A bulk donor with Rashba coupling, in a Zeeman field

In effective atomic units, H = ½p² + (σ_xp_y − σ_yp_x) − σ_z − 1/r, with Pauli matrices σ. Enclose E, the lowest level with J_z = L_z + σ_z/2 = −1/2 and even parity in z, in the 3D continuum.

Bounds, including intermediate ones, are rounded outwards (lower ones down, upper ones up). Gaps and percentages come from the printed numbers.

Without the attraction, H₀ has the lowest band ½p² − √(p_y² + p_x² + 1²). At its minimum the spin lies along the field, and the energy is E₀ = −1.

Absorbing the coupling into a matrix gauge field costs at most (1 + 1)/2, so the diamagnetic inequality gives E ≥ −0.5 − 1 − 1 = −2.5. Giving 0.265p² to the attraction puts its lowest level in this sector, n = 1, at −0.5/0.53. Then the band of H₀ − 0.265p² starts at −1²/0.94 − 0.47·1²/2 ≥ −1.2989. Together, E ≥ −2.2423. From above, the trial function e^(−λr) with nℓ, m, spin = 1s, 0, ↓ has ⟨H⟩ = 0.5λ² − λ + 1, and λ = 1 gives E ≤ 0.5.

To prove E ≥ ε, show that H − ε has no negative eigenvalue. For a share t of the kinetic energy, write H − ε = [t(p² + λ²)/2 − 1/r] + W. The bracket is diagonal in the Sturmians, which are Coulomb functions with the common exponent λ and ⟨1/r⟩ = 1. Its entries are tλn − 1, with n = radial nodes + ℓ + 1, so only the first few are negative. If W ≥ 0, then W ≥ WP(PWP)⁻¹PW for any projector P (Aronszajn), and with P on a few Sturmians that leaves a finite matrix. For one function φ, with w = ⟨s, Wφ⟩ on each Sturmian s, the determinant changes sign, so that one negative eigenvalue is lifted, if ⟨φ, Wφ⟩ + Σw²/(tλn − 1) < 0. Sturmians left out of a table have w = 0.

Take t = 0.41, λ = 1.5 and ε = −1.61. Then the band of H₀ − 0.205p² starts at −1²/1.18 − 0.59·1²/2 ≥ −1.14246. That is at least ε + tλ²/2 = −1.14875, so W ≥ 0. For the single Sturmian φ with nℓ, m, spin = 1s, 0, ↓,
  Wφ = [0.885/r + 0.485 + (σ_xp_y − σ_yp_x) − σ_z]φ.
The table has each operator's element between s and φ at λ = 1. By scaling, w is their sum with the weights 0.485/1.5 ≈ 0.32333, 1 and −1/1.5 ≈ −0.66667, plus 0.885 for s = φ.
s (nℓ, m, spin) | overlap | σ_xp_y − σ_yp_x | σ_z | w | tλn − 1 | w²/(tλn − 1)
1s, 0, ↓ | 1 | 0 | −1 | 1.875 | −0.385 | −9.131
2s, 0, ↓ | −√2/2 | 0 | √2/2 | −0.7000 | 0.23 | 2.130
2p, −1, ↑ | 0 | −1 | 0 | −1.000 | 0.23 | 4.348
The last column and ⟨φ, Wφ⟩ = 1.875 add up to −0.78 < 0. That lifts the bracket's only negative entry, so E ≥ −1.61.

A mixture φ = Σ c·s does better, at t = 0.44, λ = 1.2 and ε = −1.505. Then the band of H₀ − 0.22p² starts at −1²/1.12 − 0.56·1²/2 = −821/700. That covers ε + tλ²/2 = −1.1882. With ⟨X⟩ for ⟨s, Xφ⟩ at λ = 1.2,
  w = ⟨s, Wφ⟩ = 0.672·n·c + 0.785⟨1⟩ + ⟨σ_xp_y − σ_yp_x⟩ − ⟨σ_z⟩.
s (nℓ, m, spin) | c | ⟨1⟩ | ⟨σ_xp_y − σ_yp_x⟩ | ⟨σ_z⟩ | w | tλn − 1 | w²/(tλn − 1)
1s, 0, ↓ | 8 | 5.488 | −7.000 | −5.488 | 8.172 | −0.472 | −141.5
2s, 0, ↓ | 2 | −1.3807 | 0 | 1.3807 | 0.2235 | 0.056 | 0.8920
2p, −1, ↑ | 7 | 11.67 | −8.000 | 11.67 | −1.101 | 0.056 | 21.65
3s, 0, ↓ | 0 | −2.041 | 4.041 | 2.041 | 0.3978 | 0.584 | 0.27
3p, −1, ↑ | 0 | −5.833 | −2.828 | −5.833 | −1.574 | 0.584 | 4.242
3d, 0, ↓ | 0 | 0 | −5.715 | 0 | −5.715 | 0.584 | 55.93
Here Σ cw = 58.12 and the last column sums to −58.52. Their total is negative, so E ≥ −1.505.

Now P takes all Sturmians with n ≤ N. The upper bound is Rayleigh–Ritz's in the same shells, with its own λ, and both are checked in interval arithmetic.
N | functions | λ | t | lower | upper | gap/binding | seconds, given λ
1 | 1 | 1.5 | 0.41 | −1.61 | 0.5 | 5.1 | 0.009
2 | 3 | 1.4 | 0.38 | −1.489 | −1.340 | 0.36 | 0.009
3 | 6 | 1.4 | 0.34 | −1.4208 | −1.394 | 0.065 | 0.009
5 | 15 | 1.4 | 0.33 | −1.41150 | −1.41062 | 0.0021 | 0.009
7 | 28 | 1.4 | 0.33 | −1.4112119 | −1.411188 | 5.8e-5 | 0.01
10 | 55 | 1.4 | 0.33 | −1.41120464 | −1.41120450 | 3.4e-7 | 0.01
The binding energy obeys 0.41120450 ≤ E₀ − E ≤ 0.41120464, and relative gaps use its lower end. The earlier lower bounds fall short of the best upper one by 265% (diamagnetic inequality), 202% (shared kinetic energy), 48% (one-function projection) and 23% (mixture).

Perturbation theory from −1/2 adds 1 at first order, and −1 (ℓ = 1) at second order. Its total, −0.500, is above the best upper bound by 222% of the binding energy.

Keeping only the lowest angular momenta, at N = 7 and the same λ, with t searched afresh:
max ℓ | its weight in ψ at N = 10 (uncertified) | lower | upper
0 | 0.1710 | −1.57 | 0.6
1 | 0.7723 | −1.489 | −1.346
2 | 0.0293 | −1.4195 | −1.395
3 | 0.0254 | −1.4145 | −1.4086
4 | 0.0012 | −1.41148 | −1.41068

The best Ritz function's moments (uncertified), with the first trial's in brackets, are ⟨1/r⟩ ≈ 0.736 (1.00), ⟨r⟩ ≈ 1.87 (1.50), ⟨σ_xp_y − σ_yp_x⟩ ≈ −0.892 (0) and ⟨σ_z⟩ ≈ 0.597 (−1.00).

Other levels, bounded the same way:
sector | level | lower | upper | level − E ≥ | ≤
J_z = 1/2, even in z | 1 | −1.79427 | −1.79426 | −0.38307 | −0.38305
J_z = 3/2, even in z | 1 | −1.31462 | −1.31460 | 0.09658 | 0.09661
J_z = −3/2, even in z | 1 | −1.21170 | −1.21169 | 0.19950 | 0.19952

Varying the Zeeman field:
Zeeman field | E₀ | binding at least | at most
0 | −0.5 | 0.72324 | 0.72329
0.5 | −0.625 | 0.58221 | 0.58228
1 | −1 | 0.41120 | 0.41121
2 | −2 | 0.21706 | 0.21707
4 | −4 | 0.15807 | 0.15809